Weighted Anderson clusters for a spin-(1, ½, 5/2, ½) Heisenberg strip with four sites and three triangles per cell

Each cell n ∈ ℤ has spins aₙ, bₙ, cₙ and dₙ of lengths 1, ½, 5/2 and ½ (ħ = 1), and

H = Σₙ [aₙ·bₙ + aₙ·cₙ + aₙ·dₙ + bₙ·cₙ + cₙ·dₙ + 0.5 (cₙ·aₙ₊₁ + dₙ·aₙ₊₁)].

Bound the ground-state energy per cell, e, by sharing each coupling among its copies in a finite cluster, equally and then optimally.

Gaps come from the printed, rounded bounds.

If the translates of K add up to H, then e is at least K's lowest level. All bounds are verified and rounded outwards. On the consecutive sites a₁, b₁, c₁, d₁, a₂ (written a₁…a₂), equal shares give

K = a₁·b₁ + a₁·c₁ + a₁·d₁ + b₁·c₁ + c₁·d₁ + (1/2) (c₁·a₂ + d₁·a₂).

For total spin ½, with a₁ + b₁, a₁ + b₁ + c₁ and a₁ + b₁ + c₁ + d₁ of lengths (3/2, 1, ½), (3/2, 1, 3/2), (½, 2, 3/2) or (3/2, 2, 3/2), the matrix is [[−7, −√2/8, 0, √14/8], [−√2/8, −6, √2/4, 0], [0, √2/4, −17/3, √14/12], [√14/8, 0, √14/12, −16/3]]. The lowest sectors of K begin at −7.1483 for total spin ½ (4 multiplets), −6.068 for 3/2 (8), −4.138 for 5/2 (10) and −1.261 for 7/2 (8). So e ≥ −7.149.

On a₁…b₂, equal shares give

K = (1/2) (a₁·b₁ + a₂·b₂ + c₁·a₂ + d₁·a₂) + a₁·c₁ + a₁·d₁ + b₁·c₁ + c₁·d₁.

For total spin 0, with a₁ + b₁, a₁ + b₁ + c₁ and a₁ + b₁ + c₁ + d₁ of lengths (3/2, 1, ½), (3/2, 1, 3/2), (½, 2, 3/2) or (3/2, 2, 3/2), the matrix is [[−31/4, −√2/8, 0, √14/8], [−√2/8, −6, √2/4, 0], [0, √2/4, −59/12, √14/12], [√14/8, 0, √14/12, −16/3]]. The lowest sectors of K begin at −7.854 for total spin 0 (4 multiplets), −7.348 for 1 (12), −6.154 for 2 (18) and −4.167 for 3 (18). So e ≥ −7.854.

The lowest multiplet has ⟨a₁·b₁⟩ = 0.50 and ⟨a₂·b₂⟩ = −0.94. To first order, moving part of a positive coupling to a copy with a higher mean raises the level. Optimizing and rounding gives

K = 1.75 a₁·b₁ − 0.75 a₂·b₂ + a₁·c₁ + a₁·d₁ + b₁·c₁ + c₁·d₁ + 0.5 c₁·a₂ + 0.5 d₁·a₂.

The lowest sectors of K begin at −6.979 for total spin 0, −7.0682 for 1, −6.042 for 2 and −4.633 for 3. So e ≥ −7.069.

Matrix-product states of bond dimension χ give e ≤ −6.276 (χ = 2), −6.633 (χ = 4), −6.656 (χ = 8) and −6.659 (χ = 16 to 48). For 8 of the 14 clusters tried, picked by their results, the table has the lower bound with equal shares, that level's total spin, and the bound with optimized shares. A gap is the distance to −6.659 as a fraction of |e| ≈ 6.659.

cluster | spins | states | equal shares | total spin | gap | optimized | gap | time
a₁…a₂ | 5 | 216 | −7.149 | ½ | 7.4% | −7.149 | 7.4% | 0.02 s
c₁…d₂ | 6 | 864 | −6.797 | 5/2 | 2.1% | −6.797 | 2.1% | 0.02 s
d₁…b₃ | 7 | 864 | −7.999 | ½ | 20% | −7.045 | 5.8% | 0.06 s
b₁…d₂ | 7 | 1728 | −6.765 | 2 | 1.6% | −6.763 | 1.6% | 0.05 s
a₁…c₂ | 7 | 2592 | −6.837 | 3/2 | 2.7% | −6.812 | 2.3% | 0.09 s
c₁…a₃ | 7 | 2592 | −6.883 | 3/2 | 3.4% | −6.796 | 2.1% | 0.1 s
a₁…d₂ | 8 | 5184 | −6.84101 | 1 | 2.7% | −6.755 | 1.4% | 0.2 s
a₁…a₃ | 9 | 15552 | −6.992 | 0 | 5.0% | −6.755 | 1.4% | 1 s

So −6.755 ≤ e ≤ −6.659. The lower bound comes from the row a₁…d₂, by a separate certificate that is not printed. The cluster d₁…b₃, which cuts a₁·d₁, c₁·d₁, c₁·a₂ on the left and a₃·c₃, a₃·d₃, b₃·c₃ on the right, leaves an optimized gap of 0.386, which is 3.7 times the 0.104 of b₁…d₂, which cuts a₁·b₁, a₁·c₁, a₁·d₁ on the left and c₂·a₃, d₂·a₃ on the right. On c₁…a₃ optimizing gains 0.087. With the rest kept equal, reweighting cₙ·dₙ alone recovers 0.6% of the unrounded gain; cₙ·aₙ₊₁ and dₙ·aₙ₊₁ alone, over 99.9% (separate gains need not add up).

On a₁…a₃, the rounded shares below, listed from left to right, prove e ≥ −6.765. This cluster's −6.755 in the table above uses the shares before rounding. At the optimum, some state of the lowest level gives all copies of a term one mean. The means are uncertified.

term | copies' means at equal shares | new shares | common mean at the optimum | trial state
aₙ·bₙ | 0.50, 0.44 | 0.28, 0.72 | 0.465 | 0.449
aₙ·cₙ | −3.47, −2.96 | 0.12, 0.88 | −3.110 | −3.073
aₙ·dₙ | 0.50, 0.43 | 0.16, 0.84 | 0.448 | 0.441
bₙ·cₙ | −1.74, −1.75 | 0.74, 0.26 | −1.740 | −1.735
cₙ·dₙ | −1.75, −1.75 | 0.23, 0.77 | −1.750 | −1.749
cₙ·aₙ₊₁ | −2.40, −3.30 | 0.5, 0 | −2.498 | −2.327
dₙ·aₙ₊₁ | 0.35, 0.47 | 0.52, −0.02 | 0.363 | 0.342

With coupling J on cₙ·aₙ₊₁ and dₙ·aₙ₊₁, the cluster a₁…b₂ has these rounded best shares. The upper bounds use χ ≤ 16.

J | equal-share bound | shares of aₙ·bₙ | e ≥ | e ≤
0.25 | −7.277 | 2, −1 | −6.544 | −6.227
0.75 | −8.474 | 1.75, −0.75 | −7.772 | −7.196
1 | −9.126 | 1.5, −0.5 | −8.401 | −7.790
1.5 | −10.5 | 1, 0 | −10.099 | −9.076